Bounds on the charge gap of a C₁₂H₈ hydrocarbon with two pentagons and one heptagon in the extended Hubbard model

The molecule is C₁₂H₈, with the SMILES C1=CC=C2C=CC3=C2C(=C1)C=C3. Its 12 carbons, numbered in that order, have one π orbital each, and the 14 bonds are 1–2–…–10, 11–12, 1–10, 4–8, 7–12 and 9–11. The Hamiltonian is H = −t Σ hᵢⱼ + U Σ nᵢ↑nᵢ↓ + V Σ (nᵢ − 1)(nⱼ − 1), where hᵢⱼ = Σσ (c†ᵢσ cⱼσ + h.c.) hops along a bond. Here t = 1, U = 8 and V = 1.5 on the bonds, so energies are in units of t.

E(N) is the lowest energy of this finite lattice model with N π electrons and any spin. We bound Δ = E(13) + E(11) − 2E(12), the model's ionization energy less its electron affinity.

Bounds are rounded outwards (lower ones down, upper ones up). Differences and percentages come from the printed numbers.

The Hückel levels are −2.481, −1.708, −1.683, −1, −0.831, −0.480, 0.285, 0.594, 1.310, 1.901, 1.919 and 2.175, so 12 free electrons close a shell below a gap of 0.765. Atom by atom, the frontier orbitals are (0.08, 0.08, −0.04, −0.10, −0.50, −0.14, 0.43, 0.49, −0.10, −0.04, −0.50, −0.14) at −0.480 and (0.32, −0.32, −0.23, 0.39, 0.12, −0.42, 0, 0, −0.39, 0.23, −0.12, 0.42) at 0.285. The interaction alone is least for occupations such as 111111111110, 111111111111 and 211111111111, with 11, 12 and 13 electrons.

energy | N = 11 | N = 12 | N = 13 | second difference
free electrons | −15.886 | −16.366 | −16.081 | 0.765
least interaction energy | 0 | 0 | 8 | 8
best determinant found (upper bounds) | −5.156 | −3.618 | 2.833 | 4.913
Lanczos vector (upper bounds) | −6.976 | −4.963 | 0.913 | 3.863

The Lanczos vectors have spins 1/2, 0 and 1/2. To prove Δ > 0, lower bounds on E(11) and E(13) must add up to more than 2×(−4.963) = −9.926. For each N we minimize ⟨H⟩ over moments for which ⟨A†B⟩ is a positive semidefinite matrix and ⟨A†(Σnᵢ − N)⟩ = 0, averaging over the symmetry (1↔2, 3↔10, 4↔9, 5↔11, 6↔12), and verify the dual solution in interval arithmetic. For N = 11 and 13 every multiplet has a member with total Sᶻ = ½, so that is fixed too. Rung 0 draws A and B from 1, cᵢσ, nᵢ, nᵢ↑nᵢ↓, cᵢ↑cᵢ↓ and the spins Sᵢ, and each later rung adds a family, all together with adjoints, spin-rotated images and i ↔ j.

rung | added | most moments | seconds | E(11) ≥ | E(12) ≥ | E(13) ≥ | Δ ≥ | Δ ≤
0 | – | 474 | 1.4 | −17.084 | −16.067 | −9.185 | −16.343 | 26.071
1 | nᵢ↓cᵢ↑ on the 12 atoms | 680 | 1.8 | −10.784 | −7.954 | −2.857 | −3.715 | 9.845
2 | c†ᵢσ cⱼσ′ and cᵢσ cⱼσ′ on the 14 bonds | 2128 | 23 | −9.440 | −6.870 | −1.490 | −1.004 | 7.677
3 | Sᶻᵢcⱼ↑ + S⁻ᵢcⱼ↓ on the 14 bonds | 2984 | 41 | −8.814 | −6.034 | −0.874 | 0.238 | 6.005
4 | nᵢcⱼ↑ on the 14 bonds | 4446 | 120 | −8.344 | −5.863 | −0.406 | 1.176 | 5.663

Rung 3 is the first to prove Δ > 0. By the last, 12 electrons are favoured over both 11 and 13 for every chemical potential between −4.963 + 8.344 = 3.381 and −0.406 + 4.963 = 4.557. From rung 4 on, the interaction provably widens the free gap of 0.765. The last brackets on the three energies are 1.368, 0.900 and 1.319 wide, which makes that on Δ 4.487 wide, or 116% of the trial states' |Δ|.

Rung 3 gives these bounds when it is told less about the sector.

rung 3 with | E(11) ≥ | E(12) ≥ | E(13) ≥ | Δ ≥ | Δ ≤
no condition on Sᶻ | −8.870 | −6.034 | −0.938 | 0.118 | 6.005
only ⟨Σnᵢ⟩ = N | −8.870 | −6.034 | −0.938 | 0.118 | 6.005

These are some of the last rung's uncertified moments, with the symmetry-averaged trial states' in brackets.

moment | N = 11 | N = 12 | N = 13
⟨n₁⟩ | 0.929 (0.930) | 1.000 (1.000) | 1.061 (1.032)
⟨n₃⟩ | 0.922 (0.916) | 0.999 (1.000) | 1.067 (1.033)
⟨n₄⟩ | 0.893 (0.879) | 0.999 (1.004) | 1.106 (1.104)
⟨n₅⟩ | 0.930 (0.945) | 1.001 (0.998) | 1.076 (1.088)
⟨n₆⟩ | 0.929 (0.944) | 0.999 (1.003) | 1.074 (1.079)
⟨n₇⟩ | 0.900 (0.914) | 1.000 (0.996) | 1.115 (1.154)
⟨n₈⟩ | 0.893 (0.858) | 1.002 (0.995) | 1.116 (1.173)
Σ⟨nᵢ↑nᵢ↓⟩ | 0.571 (0.593) | 0.730 (0.634) | 1.585 (1.596)

For other values of V rung 2 gives:

V | E(11) | E(12) | E(13) | Δ ≥ | trial Δ | Δ ≤
0 | [−8.072, −6.163] | [−5.868, −4.189] | [−0.130, 1.736] | 0.176 | 3.951 | 7.309
1 | [−8.942, −6.662] | [−6.495, −4.676] | [−0.991, 1.231] | −0.581 | 3.921 | 7.559
2 | [−9.982, −7.353] | [−7.296, −5.288] | [−2.035, 0.535] | −1.441 | 3.758 | 7.774
4 | [−13.541, −10.401] | [−10.532, −7.550] | [−5.559, −2.382] | −4.000 | 2.317 | 8.281
8 | [−48.336, −43.382] | [−47.995, −37.024] | [−40.336, −35.384] | −14.624 | −4.718 | 17.224